Casimir bounds for a Heisenberg magnet on a graph of six sites and seven bonds

Site i has spin sᵢ and spin vector Sᵢ (ħ = 1). Enclose the lowest eigenvalue E₀ of
  (a) H = 4S₁·S₂ + S₁·S₃ + 3S₂·S₃ + 3S₂·S₄ + S₃·S₅ + S₄·S₅ + S₄·S₆, with all spins 1/2
  (b) H = 2S₁·S₂ + 2S₁·S₃ + 2S₂·S₃ + 2S₂·S₄ + 2S₃·S₅ + 2S₄·S₅ + S₄·S₆, with all spins 1/2
  (c) H = S₁·S₂ + S₁·S₃ + S₂·S₃ + S₂·S₄ + S₃·S₅ + S₄·S₅ + S₄·S₆, with spin 1 on sites 1 and 3; 2 on site 2; 3/2 on sites 4, 5 and 6

Bounds are rounded outwards (lower ones down, upper ones up). Percentages come from the rounded numbers as printed.

(a) Giving each term its own lowest eigenvalue, E₀ ≥ −21/2. Larger blocks can do better, and the addition of angular momenta solves some of them.

If the spins of two groups of sites add up to p ≥ q, the scalar product of their spin vectors is at least −q(p + 1). Allowing stars (a site with some of its neighbours), write H as the sum of the left sides in
  2S₁·S₂ ≥ −2·(1/2)·(3/2) = −3/2
  2S₂·(S₁ + S₃ + S₄) ≥ −2·(1/2)·(5/2) = −5/2
  S₃·(S₁ + S₂ + S₅) ≥ −(1/2)·(5/2) = −5/4
  S₄·(S₂ + S₅ + S₆) ≥ −5/4
The shared terms add up: 2 + 2 = 4 for S₁·S₂; 2 + 1 = 3 for S₂·S₃, S₂·S₄. So E₀ ≥ −13/2 = −6.5.

Over all pairs of a group with total spin S, Σ Sᵢ·Sⱼ = [S(S+1) − Σ sᵢ(sᵢ+1)]/2. Allowing fully connected groups, write H as the sum of the left sides in
  S₁·S₂ ≥ −(1/2)·(3/2) = −3/4
  S₃·S₅ ≥ −3/4
  2S₂·(S₁ + S₃ + S₄) ≥ −5/2
  S₄·(S₂ + S₅ + S₆) ≥ −5/4
  S₁·S₂ + S₁·S₃ + S₂·S₃ ≥ (3/4 − 3·(3/4))/2 = −3/4
Here 1 + 2 + 1 = 4 for S₁·S₂; 2 + 1 = 3 for S₂·S₃, S₂·S₄. So E₀ ≥ −6. Allowing bipartite blocks (two groups with every bond between them) gains nothing.

For an upper bound, take 2a − b − c, where a = (1,2)(3,5)(4,6), b = (1,6)(2,3)(4,5), c = (1,5)(2,4)(3,6) are products of singlets (↑↓ − ↓↑)/√2. Between two of them, Sᵢ·Sⱼ is −3/4 or 3/4 times the overlap if their bonds link i to j in an odd or even number of steps, and otherwise 0. So
  ⟨a|H|a⟩ = (3/4)(−4 − 1 − 1) = −9/2
  ⟨a|b⟩ = −1/4, ⟨a|H|b⟩ = (−3/16)(−4 + 1 − 3 − 3 − 1 − 1 − 1) = 9/4
  ⟨a|c⟩ = −1/4, ⟨a|H|c⟩ = (−3/16)(−4 + 1 − 3 − 3 − 1 − 1 − 1) = 9/4
  ⟨b|H|b⟩ = (3/4)(−3 − 1) = −3
  ⟨b|c⟩ = 1/4, ⟨b|H|c⟩ = (3/16)(−4 + 1 − 3 − 3 − 1 − 1 − 1) = −9/4
  ⟨c|H|c⟩ = (3/4)(−3) = −9/4
and ⟨H⟩ = [4·(−9/2) − 4·(9/4) − 4·(9/4) − 3 + 2·(−9/4) − 9/4]/[4 − 4·(−1/4) − 4·(−1/4) + 1 + 2·(1/4) + 1] = −183/34 ≤ −5.3823.

Hence −6 ≤ E₀ ≤ −5.3823, a gap of 11% of the trial energy's depth below the spectrum's mean (at 0). Numerically (uncertified) E₀ ≈ −5.4002, so the lower bound has 97% of the slack.

(b) Term by term, E₀ ≥ −39/4.

Allowing stars, write H as the sum of the left sides in
  S₁·(S₂ + S₃) ≥ −(1/2)·2 = −1
  S₂·(S₁ + S₃ + S₄) ≥ −5/4
  S₃·(S₁ + S₂ + S₅) ≥ −5/4
  S₄·(S₂ + S₅ + S₆) ≥ −5/4
  S₅·(S₃ + S₄) ≥ −1
Here 1 + 1 = 2 for S₁·S₂, S₁·S₃, S₂·S₃, S₂·S₄, S₃·S₅, S₄·S₅. So E₀ ≥ −23/4 = −5.75.

Allowing fully connected groups, write H as the sum of the left sides in
  S₂·(S₁ + S₄) ≥ −1
  S₃·(S₁ + S₂ + S₅) ≥ −5/4
  S₄·(S₂ + S₅ + S₆) ≥ −5/4
  S₅·(S₃ + S₄) ≥ −1
  S₁·S₂ + S₁·S₃ + S₂·S₃ ≥ −3/4
Here 1 + 1 = 2 for S₁·S₂, S₂·S₄, S₁·S₃, S₂·S₃, S₃·S₅, S₄·S₅. So E₀ ≥ −21/4 = −5.25. Allowing bipartite blocks gains nothing.

For an upper bound, take 3a − 2b − 2c, where a = (1,2)(3,5)(4,6), b = (1,6)(2,3)(4,5), c = (1,6)(2,4)(3,5). So
  ⟨a|H|a⟩ = (3/4)(−2 − 2 − 1) = −15/4
  ⟨a|b⟩ = −1/4, ⟨a|H|b⟩ = (−3/16)(−2 + 2 − 2 − 2 − 2 − 2 − 1) = 27/16
  ⟨a|c⟩ = −1/2, ⟨a|H|c⟩ = (−3/8)(−2 − 2 − 2 − 1) = 21/8
  ⟨b|H|b⟩ = (3/4)(−2 − 2) = −3
  ⟨b|c⟩ = 1/2, ⟨b|H|c⟩ = (3/8)(−2 − 2 − 2 − 2) = −3
  ⟨c|H|c⟩ = (3/4)(−2 − 2) = −3
and ⟨H⟩ = [9·(−15/4) − 12·(27/16) − 12·(21/8) + 4·(−3) + 8·(−3) + 4·(−3)]/[9 − 12·(−1/4) − 12·(−1/2) + 4 + 8·(1/2) + 4] = −4.45.

Hence −5.25 ≤ E₀ ≤ −4.45, a gap of 18% of the trial energy's depth below the spectrum's mean (at 0). Numerically E₀ ≈ −4.4681, so the lower bound has 98% of the slack.

(c) Term by term, E₀ ≥ −45/2.

Allowing stars, write H as the sum of the left sides in
  S₁·S₂ ≥ −1·3 = −3
  S₃·(S₁ + S₂ + S₅) ≥ −1·(11/2) = −11/2
  S₄·(S₂ + S₅ + S₆) ≥ −(3/2)·6 = −9
So E₀ ≥ −35/2 = −17.5.

Allowing fully connected groups, write H as the sum of the left sides in
  S₃·S₅ ≥ −1·(5/2) = −5/2
  S₄·(S₂ + S₅ + S₆) ≥ −9
  S₁·S₂ + S₁·S₃ + S₂·S₃ ≥ (0 − 2·2 − 6)/2 = −5
So E₀ ≥ −33/2 = −16.5. Allowing bipartite blocks gains nothing.

For an upper bound, take the state with
  S₂ + S₅ + S₆ (spin 5) and S₁ + S₃ + S₄ (spin 7/2) coupled to spin 3/2 up, with scalar product −21 and ⟨S₁ᶻ⟩ = ⟨S₃ᶻ⟩ = −3/5, ⟨S₂ᶻ⟩ = 36/25, ⟨S₄ᶻ⟩ = −9/10, ⟨S₅ᶻ⟩ = ⟨S₆ᶻ⟩ = 27/25
In a group of sites at its largest spin p, Sᵢ acts as sᵢ/p times the group's spin, and an inner bond gives sᵢsⱼ. The moments follow from a rule: if spins p and q are coupled to total spin S with Sᶻ = S, the first has the mean z component [S(S+1) + p(p+1) − q(q+1)]/(2S + 2). This gives ⟨H⟩ = −12/5 + 1 − 12/5 − 18/5 − 9/5 − 27/10 − 27/10 = −73/5 = −14.6.

Hence −16.5 ≤ E₀ ≤ −14.6, a gap of 13% of the trial energy's depth below the spectrum's mean (at 0). Numerically E₀ ≈ −15.0801, so the lower bound has 75% of the slack.